A rectangle in the magnetic field B = 6

The vertices are (0, 0), (3, 0), (3, 1) and (0, 1). Bound the lowest eigenvalue λ₁ of the continuum (−i∇ − A)², with curl A = B and hard walls.

Bounds, including that on |A|, are rounded outwards (lower ones down, upper ones up). Percentages come from the printed bounds.

The flux is 6×3/2π = 2.86 quanta. Take A = B(−0.8y + 0.4, 0.2x − 0.3).

corner | A/B | squared
(0, 0) | (0.4, −0.3) | 0.25
(3, 0) | (0.4, 0.3) | 0.25
(3, 1) | (−0.4, 0.3) | 0.25
(0, 1) | (−0.4, −0.3) | 0.25

So |A| ≤ 0.5B, and by the triangle inequality no √λₙ moves faster than 0.5 per unit of B. If the bound so carried for level n exceeds Ritz value n − 1, Lehmann–Goerisch restores tight lower bounds below n. Each step thus spends at least one level. At B = 0, where Lehmann–Goerisch starts the chain from Liu's bound on a higher level, 10.966 ≤ λ₁ ≤ 10.967. Each row carries one bound to the next field, checks it against the Ritz value below it, and encloses λ₁ there.

at the old B | new B | carried bound | Ritz | λ₁
λ₁₃ ≥ 78.94 | 1.35 | (√78.94 − 0.675)² ≥ 67.40 | λ₁₂ ≤ 67.08 | 11.01 to 11.02
λ₁₂ ≥ 66.79 | 1.75 | (√66.79 − 0.2)² ≥ 63.56 | λ₁₁ ≤ 63.11 | 11.05 to 11.06
λ₁₁ ≥ 63.00 | 2.4 | (√63.00 − 0.325)² ≥ 57.94 | λ₁₀ ≤ 57.39 | 11.13 to 11.14
λ₁₀ ≥ 57.33 | 3.25 | (√57.33 − 0.425)² ≥ 51.07 | λ₉ ≤ 50.65 | 11.27 to 11.28
λ₉ ≥ 50.60 | 3.65 | (√50.60 − 0.2)² ≥ 47.79 | λ₈ ≤ 47.40 | 11.35 to 11.36
λ₈ ≥ 47.36 | 3.95 | (√47.36 − 0.15)² ≥ 45.31 | λ₇ ≤ 45.11 | 11.41 to 11.42
λ₇ ≥ 45.08 | 4.4 | (√45.08 − 0.225)² ≥ 42.10 | λ₆ ≤ 41.95 | 11.52 to 11.53
λ₆ ≥ 41.91 | 5.4 | (√41.91 − 0.5)² ≥ 35.68 | λ₅ ≤ 35.41 | 11.80 to 11.81
λ₅ ≥ 35.38 | 6 | (√35.38 − 0.3)² ≥ 31.90 | λ₄ ≤ 26.49 | 11.9951 to 11.9952

After 9 steps with 701 quintic functions (2.9 s), 11.9951 ≤ λ₁ ≤ 11.9952, a width of 0.0097% of the magnetic shift, which is about 11.9952 − 10.966 = 1.0292. Also 14.90 ≤ λ₂ ≤ 14.91 and 19.75 ≤ λ₃ ≤ 19.76. The Landau bound λ₁ ≥ B reaches 50% of λ₁, and the diamagnetic bound, which is the field-free 10.966, reaches 91%. Uncertified, the field-free state has the position covariance C ≈ [0.294, 0; 0, 0.0327], so its shift B² det C/tr C ≈ 1.06 in the best linear gauge is 1.03 times the true one.